Ground-state energy of a 3:2 mixture of point ions with Z = 1 and 5 in 2 dimensions

Classical point ions of the species P and Q, with charges Z = 1 and 5, fill a plane in the proportions 3:2. The pair energy is Z_i Z_j/r. A rigid background of charge density −1 neutralizes them, so a formula unit takes the area 13. Bound E₀, the infimum of the energy per formula unit P₃Q₂ over all periodic arrangements, with any cell.

Bounds are rounded outwards (lower ones down, upper ones up). Gaps and other differences come from the printed bounds.

Write 1/r = ∫ exp(−τr²) dτ/√(πτ). Each Gaussian is nonnegative and so is its transform, so it contributes at least the larger of 0 and ½[13π/τ − 53], from the mean density and ΣZ² = 53, before the background removes the first term. They cross at τ = (13/53)π. Integrating gives Onsager's smearing bound, E₀ ≥ −2 × 53 × √(13/53) ≥ −52.50.

Neutral crystals can coexist as thick slabs, and their energies add. The table gives Ewald energies per particle. It has the pure crystals and the best compounds tried (overall or for this composition), whose free parameters are tuned within a range.
formula | structure type | if unmixed | change | value, at most
P | triangular | – | – | −1.960515
Q | triangular | – | – | −21.919232
PQ | checkerboard | −11.939874 | −0.059 | −11.998653
PQ₂ | double rows (b/a = 3.73) | −15.266326 | −0.040 | −15.306371
P₂Q | double rows (b/a = 2.52) | −8.613421 | −0.063 | −8.676345
P₂Q | centred honeycomb | −8.613421 | −0.045 | −8.658044
P₄Q | squares in squares | −5.952258 | −0.047 | −5.999213
P₆Q | triangles in triangles | −4.811760 | −0.019 | −4.830337
The lowest combination with the right composition is PQ + P₂Q, with E ≤ −50.0263. Here PQ is p4mm with a = 2.449, P at (0, 0), Q at (1/2, 1/2). Here P₂Q is c2mm with a = 2.356 and b/a = 2.522, P at (0, 0.286), Q at (0, 0).

More generally, replace each pair energy by a smooth h_ij(r) that is no larger. If the matrix of Fourier transforms ĥ_ij(k) is positive semidefinite, the sum of h over all pairs and self-pairs is a sum of squares over k, so keeping k = 0 alone gives E₀ ≥ [Σ n_i n_j ∫(h_ij − v_ij)/13 − Σ n_i h_ii(0)]/2, where n = 3, 2 and v_ij is the true pair energy. A semidefinite program takes h_ij as a Gaussian-smoothed pair energy plus a polynomial in r² times a Gaussian, and interval arithmetic verifies it. Its dual is the relaxed optimum, a set of neighbour shells (uncertified, and counted only above 0.02 neighbours) that no crystal need have. The table has the nearest shell of each kind of pair. Gaps are relative to the size of the upper bound.
method | P around P | Q around P | Q around Q | lower bound | gap | seconds (per Gaussian width)
Gaussians | – | – | – | −52.50 | 4.9% | –
degree 3 | 1.75 at 1.19 | 3.51 at 1.78 | 4.75 at 2.54 | −50.139 | 0.23% | 0.3
degree 7 | 1.03 at 1.20 | 3.62 at 1.75 | 2.9 at 2.41 | −50.0540 | 0.055% | 0.5
degree 15 | 0.86 at 1.19 | 3.64 at 1.74 | 2.78 at 2.40 | −50.0457 | 0.039% | 1.1
degree 25 | 0.86 at 1.19 | 3.64 at 1.74 | 2.78 at 2.40 | −50.0456 | 0.039% | 2.4
So −50.0456 ≤ E₀ ≤ −50.0263. For comparison, PQ has 4 P around P at 2.45, 4 Q around P at 1.73 and 4 Q around Q at 2.45; P₂Q has 2 P around P at 1.25, 1 Q around P at 1.70 and 2 Q around Q at 2.36.

Do the species mix? For one species with Z = 1 at density 1, the same method proves an energy ε of at least −1.9605158 per particle. By scaling, a fully separated state, whatever its crystals, has E ≥ Σ n Z^(3/2) ε ≥ −49.7201, and the pure crystals above give E ≤ −49.7200. The combination above is lower, so mixing saves between 0.3062 and 0.3256 per formula unit.